Young-diagram inequalities for the SU(4) chain with pendant triangles

For each n ∈ ℤ, the sites aₙ, bₙ and cₙ have four states (colours), P swaps two sites, and

H = Σₙ [−2 P(aₙ, aₙ₊₁) + 2 [P(aₙ, bₙ) + P(aₙ, cₙ)] + P(bₙ, cₙ)].

Bound the ground-state energy per cell, e, in exact rationals.

Bounds and percentage ranges are rounded outwards (lower ends down, upper ends up), but values after ≈ are rounded to the nearest. The gap and percentages come from the printed bounds.

Averaged over n, let x = ⟨P(aₙ, aₙ₊₁)⟩, y = ⟨P(aₙ, bₙ) + P(aₙ, cₙ)⟩/2 and z = ⟨P(bₙ, cₙ)⟩, so that e = −2x + 4y + z. A block here is two groups of sites, with one coupling inside each and one between them. The sum P(A) of all swaps in a group equals Σ(column − row) over the boxes of its Young diagram, which has at most four rows and is written by row lengths. The swaps across are P(A; B) = P(A ∪ B) − P(A) − P(B), and α⊗β → γ gives the diagrams of A, B and A ∪ B. A block's lowest level, averaged over its images under the lattice's symmetries, is a linear inequality on the means, and a linear program combines these.

Single bonds give x ≤ 1, y ≥ −1 and z ≥ −1, so e ≥ −2 − 4 − 1 = −7. Such blocks of three, four, five or six gain nothing in x, y and z alone.

All two-group blocks of up to six among seven consecutive sites (ordered a₁, b₁, c₁, a₂, …), with 10 unknowns, stay at −7.

From above, take products of antisymmetrized blocks. A swap is −1 inside one, and between blocks its mean is the chance of equal colours. Periods of 1, 2, 3 and 4 cells were searched.
- Single sites, repeated every cell: give colour 1 to a₁, colour 2 to b₁ and colour 3 to c₁. Then x = 1, y = 0 and z = 0, so e ≤ −2.
- Pairs, repeated every cell: antisymmetrize a₁b₁ in colours {1, 2}; give colour 3 to c₁. Then x = 1/2, y = (−1 + 0)/2 = −1/2 and z = 0, so e ≤ −3.
- Up to four sites, repeated every cell: antisymmetrize a₁b₁c₁ in colours {1, 2, 3}. Then x = 1/3, y = −1 and z = −1, so e ≤ −17/3 ≈ −5.6667.

Numerically, weighted clusters of 8 sites certify e ≥ −5.956 (1 s for the best cluster tried), and a matrix-product state of bond dimension 32 certifies e ≤ −5.925 (4 s). The gap between the rational bounds −7 and −17/3 is 1.33, about 20% of the best upper bound's depth below the infinite-temperature energy of 0.75. By the numerical bounds, the rational lower bound's own error is 78 to 81% of that gap.

The matrix-product state has x = 0.573, y = −0.945 and z = −1.000 (uncertified). Its excess over −7 is the sum of each inequality's slack times its multiplier:

inequality | slack | multiplier | product
x ≤ 1 | 0.427 | 2 | 0.854
y ≥ −1 | 0.055 | 4 | 0.220
z ≥ −1 | 0.000 | 1 | 0.000

These products, from the rounded means, add up to 1.074.